A donor in a flat parabolic wire and a perpendicular magnetic field

The confinement has ω_x = 1, and B = 4 lies along z. In effective atomic units and without spin, H = ½(p + A)² + ½x² − 1/r, with A = (0, 4x). Enclose E, the lowest level with odd parity under (x, y) → (−x, −y), in the 2D continuum.

Bounds, including intermediate ones, are rounded outwards (lower ones down, upper ones up). Gaps and percentages come from the printed numbers.

Expanded, H = H₀ − 1/r with H₀ = ½p² + 8.5x² + 4x p_y. Its normal modes have Ω⁴ − 17Ω² = 0, or Ω = 0 and 4.123. So its spectrum in the sector starts at E₀ ≈ 2.062.

By the diamagnetic inequality, 0.475(p + A)² − 1/r ≥ −2/0.95. The rest of H is at least 0.149, so E ≥ −1.957. Giving 0.027p² to the attraction puts its level n = 3/2 at −(2/9)/0.054. Then H₀ − 0.027p² has Ω⁴ − 16.082Ω² = 0, or Ω = 0 and 4.010, so it's at least 2.005. Together, E ≥ −2.111. From above, the trial function r e^(−λr) with n, m = 3/2, −1 has ⟨H⟩ = 0.5λ² − (2/3)λ − 2 + 21.25/λ², and λ = 2.7 gives E ≤ 2.760.

To prove E ≥ ε, show that H − ε has no negative eigenvalue. For a share t of the kinetic energy, write H − ε = [t(p² + λ²)/2 − 1/r] + W. The bracket is diagonal in the Sturmians, which are Coulomb functions with the common exponent λ and ⟨1/r⟩ = 1. Its entries are tλn − 1, with n = radial nodes + |m| + ½, so only the first few are negative. If W ≥ 0, then W ≥ WP(PWP)⁻¹PW for any projector P (Aronszajn), and with P on a few Sturmians that leaves a finite matrix.

Now P takes all Sturmians with n ≤ N. The upper bound is Rayleigh–Ritz's in the same shells, with its own λ, and both are checked in interval arithmetic.
N | functions | λ | t | lower | upper | gap/binding | seconds, given λ
3/2 | 2 | 9 | 0.052 | −0.10 | 2.3 | 2.0 | 0.01
5/2 | 4 | 8 | 0.048 | 0.47 | 1.71 | 1.0 | 0.01
7/2 | 8 | 8 | 0.042 | 0.67 | 1.25 | 0.48 | 0.01
11/2 | 18 | 8 | 0.0381 | 0.794 | 0.97 | 0.15 | 0.02
15/2 | 32 | 8 | 0.0374 | 0.822 | 0.885 | 0.052 | 0.02
21/2 | 60 | 8 | 0.037 | 0.837 | 0.8600 | 0.019 | 0.02
29/2 | 112 | 8 | 0.036 | 0.8528 | 0.85664 | 0.0032 | 0.03
41/2 | 220 | 8 | 0.036 | 0.856395 | 0.8564393 | 3.7e-5 | 0.07
57/2 | 420 | 8 | 0.036 | 0.85643749 | 0.85643762 | 1.1e-7 | 0.3
With E₀ ≈ 2.061552813, the binding energy obeys 1.20511519 ≤ E₀ − E ≤ 1.20511533, and relative gaps use its lower end. The earlier lower bounds fall short of the best upper one by 233% (diamagnetic inequality) and 246% (shared kinetic energy). For a host like ZnO (mass 0.27, permittivity 8) the energy unit is 115 meV, so this level lies about 139 meV below E₀ at 1070 T.

Keeping only the lowest angular momenta, at N = 41/2 and the same λ, with t searched afresh:
max abs(m) | its weight in ψ at N = 57/2 (uncertified) | lower | upper
1 | 0.8904 | 0.69 | 1.40
3 | 0.0959 | 0.811 | 0.97
5 | 0.0117 | 0.829 | 0.882
7 | 0.0017 | 0.841 | 0.8628
9 | 2.7e-4 | 0.8499 | 0.8580

The best Ritz function's moments (uncertified), with the first trial's in brackets, are ⟨1/r⟩ ≈ 1.41 (1.80), ⟨x²⟩ ≈ 0.319 (0.343), ⟨y²⟩ ≈ 0.522 (0.343) and ⟨L_z⟩ ≈ −0.652 (−1.00).

Other levels, bounded the same way:
sector | level | lower | upper | level − E ≥ | ≤
even m | 1 | −1.4061 | −1.4059 | −2.2626 | −2.2623

Varying a factor on the confining frequencies:
factor | E₀ | binding at least | at most
0.3 | 2.006 | 1.3117 | 1.3138
0.7 | 2.030 | 1.2601 | 1.2602
1 | 2.062 | 1.2051 | 1.2052
1.4 | 2.119 | 1.1226 | 1.1227